Ground-state bootstrap of a Kerr oscillator with two-photon driving

A bosonic mode a has, with no cut-off on the number of quanta,
  H = a†²a² + a†a − 2(a†² + a²).
Bound its lowest eigenvalue E₀ on both sides.

Bounds, including derived ones, are rounded outwards (lower ones down, upper ones up). Widths and growth factors come from the printed numbers, and keep two significant digits.

Means are taken in a ground state, averaged over a → −a and complex conjugation, so they are real. The equation of motion is
  [a, H] = 2a†a² − 4a† + a
For y(m, n) = ⟨a†ᵐaⁿ⟩, stationarity is the recursion
  2(m − n) y(m + 1, n + 1) + 4n y(m + 1, n − 1) + (m − n)(m + n) y(m, n) − 4m y(m − 1, n + 1) + 2n(n − 1) y(m, n − 2) − 2m(m − 1) y(m − 2, n) = 0
Some of its first cases, as ⟨[O, H]⟩ = 0, are
  O = a²: 4⟨a†a³⟩ + 4⟨a²⟩ − 8⟨a†a⟩ − 4 = 0
  O = a†a³: 4⟨a†²a⁴⟩ + 4⟨a⁴⟩ + 8⟨a†a³⟩ − 12⟨a†²a²⟩ − 12⟨a†a⟩ = 0
  O = a⁴: 8⟨a†a⁵⟩ + 16⟨a⁴⟩ − 16⟨a†a³⟩ − 24⟨a²⟩ = 0
  O = a†a⁵: 8⟨a†²a⁶⟩ + 4⟨a⁶⟩ + 24⟨a†a⁵⟩ − 20⟨a†²a⁴⟩ − 40⟨a†a³⟩ = 0
No operator lowers the ground energy, so ⟨O†[H, O]⟩ ≥ 0:
  O = a: −2⟨a†²a²⟩ + 4⟨a²⟩ − ⟨a†a⟩ ≥ 0
  O = a†: 2⟨a†²a²⟩ − 4⟨a²⟩ + 5⟨a†a⟩ + 1 ≥ 0
  O = a†a: 8⟨a²⟩ ≥ 0
  O = a²: −4⟨a†³a³⟩ + 8⟨a†a³⟩ − 4⟨a†²a²⟩ + 4⟨a²⟩ ≥ 0
  O = a†²: 4⟨a†³a³⟩ − 8⟨a†a³⟩ + 28⟨a†²a²⟩ − 20⟨a²⟩ + 40⟨a†a⟩ + 8 ≥ 0

For a short certificate, H equals −2.7 + Σ v†Gv, where the positive pivots of G's Gaussian elimination show that it is a sum of squares:
  v = (a², 1), G = [1, −1.526; −1.526, 2.355], pivots ≈ 1.0, 0.026
    v†Gv = a†²a² − 1.526(a†² + a²) + 2.355
  v = (a, a†), G = [0.655, −0.474; −0.474, 0.345], pivots ≈ 0.66, 0.0020
    v†Gv = −0.474(a†² + a²) + a†a + 0.345
So E₀ ≥ −2.7.

By themselves, squares O†O with O above degree 2 add nothing, since their leading terms can't cancel. They count in the rows that impose both ⟨O†O⟩ ≥ 0 and ⟨O†[H, O]⟩ ≥ 0. The table has the least and greatest ⟨H⟩ that the constraints allow, for all O up to a degree, from exactly checked semidefinite duals. The width between them is relative to 0.205, the best upper bound's gain over the best coherent state, whose energy is about −2.25.

constraints | free moments | lower | upper | width | seconds
squares only | 5 | −2.670 | none | — | 0.01
both, degree 2 | 5 | −2.670 | −1.650 | 5.0 | 0.02
both, degree 3 | 7 | −2.4578 | −2.315 | 0.70 | 0.03
both, degree 4 | 9 | −2.4551401 | −2.379 | 0.37 | 0.06
both, degree 5 | 11 | −2.455138605 | −2.455138604 | 4.9×10⁻⁹ | 0.1

A trial state with 70 oscillator states gives E₀ ≤ −2.455138604. With constraints left out at degree 4, each bound's distance from the opposite end of the best interval, [−2.455138605, −2.455138604], grows by the factor in brackets:

restriction | lower | upper
O above degree 2 only annihilates | −2.547 (×61000) | −2.304 (×2.0)
O above degree 2 has at most one creation operator | −2.45579 (×440) | −2.344 (×1.5)
⟨O†[H, O]⟩ ≥ 0 only to degree 3, stationarity kept | −2.4551401 (×1.0) | −2.379 (×1.0)
⟨O†O⟩ only to degree 3 | −2.45544 (×200) | −2.333 (×1.6)

With ⟨H⟩ at most the trial state's energy, the constraints bound other means, beside uncertified values.

mean of | certified at degree 4 | an optimum with squares only
a†a | [1.16591, 1.16593] | 1.10
a†²a² | [2.05092, 2.05094] | 2.33
a†² + a² | [2.83599, 2.83600] | 3.05

The best coherent state, rounded to a = 1.2, gives E₀ ≤ −2.246. On the Fock states |0⟩, |2⟩, |4⟩, |6⟩, |8⟩,
  H = [0, −2√2, 0, 0, 0; −2√2, 4, −4√3, 0, 0; 0, −4√3, 16, −2√30, 0; 0, 0, −2√30, 36, −4√14; 0, 0, 0, −4√14, 64],
and the vector (1, 0.87, 0.4, 0.12, 0.03) gives E₀ ≤ −2.4527. The ratio ⟨a†²a²⟩/⟨a†a⟩² is in [1.5087, 1.5088], so the quanta are bunched. The variance of i(a† − a) is in [0.4958, 0.4959], below the vacuum's 1.